The order of the low levels of two electrons on six charges 3/4 (triangle with its midpoints, R = 2.5 bohr)

Two electrons move in the continuum around fixed point charges: X(1), X(2) and X(3) form an equilateral triangle of side 2R, and X(4), X(5) and X(6) are the midpoints of the sides opposite them, in that order, where R = 2.5. In atomic units Ĥ = h₁ + h₂ + 1/r₁₂, with h = −∇²/2 − (3/4)/r_X(1) − (3/4)/r_X(2) − (3/4)/r_X(3) − (3/4)/r_X(4) − (3/4)/r_X(5) − (3/4)/r_X(6). Energies omit the Coulomb energy among the centres, 9·(9/16)/2.5 + 3·(9/16)/4.33 + 3·(9/16)/5 ≈ 2.752. The point group is D3h, with X(1) at (2.89, 0, 0) and X(4) at (−1.44, 0, 0) and the others placed by symmetry. Levels are numbered 1¹A₁′, 2¹A₁′, … in each sector. How much of their order can be proved?

Bounds are rounded outwards (lower ones down, upper ones up). Gaps come from the printed numbers.

The states of h below −0.468 are counted by the eigenvalues above 1 of its Birman–Schwinger kernel. Expanding that in 1224 Sturmians, with a bound on the rest, shows that eigenvalue number 29 is at most 0.978, so there are only 28: 6×a₁′ + 6×e′ + 3×a₂″ + 3×e″ + a₂′. Gaussian orbitals |i⟩ approximate those, and 2×a₁′ + e′ + e″ more allow for correlation. Bounds on their residuals prove h ≥ Σ eᵢ|i⟩⟨i| − 0.468(1 − P), where P projects on all 34. These are the main ones used below, with their radius about the centre of charge, their mean inverse distance from each kind of centre (which shows where they sit) and their e:

orbital | √⟨r²⟩ | ⟨1/r_X(1)⟩ | ⟨1/r_X(4)⟩ | e
1a₁′ | 1.86 | 0.36 | 0.62 | −1.7985
1e′ | 2.49 | 0.40 | 0.51 | −1.4434
1a₂″ | 2.71 | 0.30 | 0.40 | −1.1124
2a₁′ | 3.27 | 0.42 | 0.38 | −1.1005
2e′ | 3.0 | 0.40 | 0.44 | −1.0907
1e″ | 3.6 | 0.28 | 0.32 | −0.8330
3a₁′ | 3.8 | 0.27 | 0.30 | −0.8194
3e′ | 4.4 | 0.26 | 0.31 | −0.7771

Without repulsion a configuration has its bare energy, the sum of its e. A state with an electron outside P is only known to lie above −1.7985 − 0.468 = −2.2665, a ceiling on every bound from these orbitals. Bazley's projection restores part of the repulsion: by Cauchy–Schwarz, 1/r₁₂ is at least the operator that is (Q r₁₂ Q)⁻¹ on a set Q of configurations and 0 elsewhere, so that replacement lowers every level. Here Q holds all 1156 products, and the true Ĥ in the same space gives upper bounds (57 s). Each gap is relative to the level's distance below the one-electron ion at −1.798.

level | leading configuration (uncertified) | its bare energy | lower | upper | gap
1¹A₁′ | (1a₁′)² 92% | −1.7985 − 1.7985 = −3.5970 | −3.147 | −3.131 | 1.2%
1³E′ | 1a₁′ 1e′ 97% | −1.7985 − 1.4434 = −3.2419 | −2.924 | −2.918 | 0.54%
1¹E′ | 1a₁′ 1e′ 85% | −1.7985 − 1.4434 = −3.2419 | −2.799 | −2.779 | 2.0%
2¹E′ | (1e′)² 50% | −1.4434 − 1.4434 = −2.8868 | −2.617 | −2.608 | 1.1%
1³A₁′ | 1a₁′ 2a₁′ 96% | −1.7985 − 1.1005 = −2.8990 | −2.606 | −2.595 | 1.4%
1³A₂″ | 1a₁′ 1a₂″ 96% | −1.7985 − 1.1124 = −2.9109 | −2.590 | −2.581 | 1.1%
2³E′ | 1a₁′ 2e′ 96% | −1.7985 − 1.0907 = −2.8892 | −2.575 | −2.560 | 2.0%
1³A₂′ | (1e′)² 95% | −1.4434 − 1.4434 = −2.8868 | −2.572 | −2.565 | 0.91%
2¹A₁′ | 1a₁′ 2a₁′ 67% | −1.7985 − 1.1005 = −2.8990 | −2.568 | −2.541 | 3.6%
1¹A₂″ | 1a₁′ 1a₂″ 89% | −1.7985 − 1.1124 = −2.9109 | −2.538 | −2.520 | 2.5%
3¹A₁′ | (1e′)² 67% | −1.4434 − 1.4434 = −2.8868 | −2.475 | −2.450 | 3.8%
3¹E′ | 1a₁′ 2e′ 40% | −1.7985 − 1.0907 = −2.8892 | −2.463 | −2.434 | 4.6%
1¹E″ | 1a₁′ 1e″ 80% | −1.7985 − 0.8330 = −2.6315 | −2.369 | −2.362 | 1.2%
2³A₁′ | 1a₁′ 3a₁′ 88% | −1.7985 − 0.8194 = −2.6179 | −2.361 | −2.353 | 1.4%
1³E″ | 1a₁′ 1e″ 91% | −1.7985 − 0.8330 = −2.6315 | −2.361 | −2.353 | 1.4%
4¹A₁′ | 1a₁′ 3a₁′ 83% | −1.7985 − 0.8194 = −2.6179 | −2.351 | −2.338 | 2.4%
3³E′ | 1a₁′ 3e′ 91% | −1.7985 − 0.7771 = −2.5756 | −2.336 | −2.325 | 2.1%
4¹E′ | 1a₁′ 3e′ 71% | −1.7985 − 0.7771 = −2.5756 | −2.328 | −2.314 | 2.7%
3³A₁′ | 1e′ 2e′ 62% | −1.4434 − 1.0907 = −2.5341 | −2.297 | −2.290 | 1.4%
2³A₂′ | 1e′ 2e′ 84% | −1.4434 − 1.0907 = −2.5341 | −2.291 | −2.283 | 1.6%

The same calculation puts every other level at −2.275 or above, so exactly 5·1 + 5·2 + 6·3 + 4·6 = 57 states lie lower, counting each level's spin and spatial degeneracy. The proved order is 1¹A₁′ < 1³E′ < 1¹E′ < 2¹E′ < 1³A₁′ < 1³A₂″ < {2³E′, 1³A₂′, 2¹A₁′} < 1¹A₂″ < {3¹A₁′, 3¹E′} < 1¹E″ < {2³A₁′, 1³E″} < 4¹A₁′ < {3³E′, 4¹E′} < {3³A₁′, 2³A₂′}, with overlapping enclosures in braces. Repulsion puts 1³A₂′ below 1¹A₂″, although (1e′)² starts 0.0241 above 1a₁′ 1a₂″.

Separate Temple–Lehmann bounds with correlated Gaussians narrow 1¹A₁′ to [−3.1343349, −3.1343103], 1³E′ to [−2.918957, −2.918802], 1¹E′ to [−2.784895, −2.784217] and 2³E′ to [−2.5668, −2.5643].

Where one configuration makes up at least half of both a triplet and a singlet of the same symmetry, the best of these enclosures test Hund's rule. The means are those of the pure configuration in each spin:

configuration | levels | ⟨r₁₂⟩ | ⟨1/r₁₂⟩ | singlet − triplet | lower level
1a₁′ 1e′ | 1³E′, 1¹E′ | 3.34, 2.40 | 0.341, 0.546 | [0.133907, 0.134740] | triplet
1a₁′ 2a₁′ | 1³A₁′, 2¹A₁′ | 3.56, 3.39 | 0.321, 0.418 | [0.027, 0.065] | triplet
1a₁′ 1a₂″ | 1³A₂″, 1¹A₂″ | 3.29, 2.83 | 0.350, 0.450 | [0.043, 0.070] | triplet
1a₁′ 3a₁′ | 2³A₁′, 4¹A₁′ | 4.00, 3.97 | 0.286, 0.309 | [0.002, 0.023] | triplet
1a₁′ 1e″ | 1³E″, 1¹E″ | 3.81, 3.77 | 0.303, 0.328 | [−0.016, −0.001] | singlet
1a₁′ 3e′ | 3³E′, 4¹E′ | 4.43, 4.38 | 0.271, 0.312 | [−0.003, 0.022] | undecided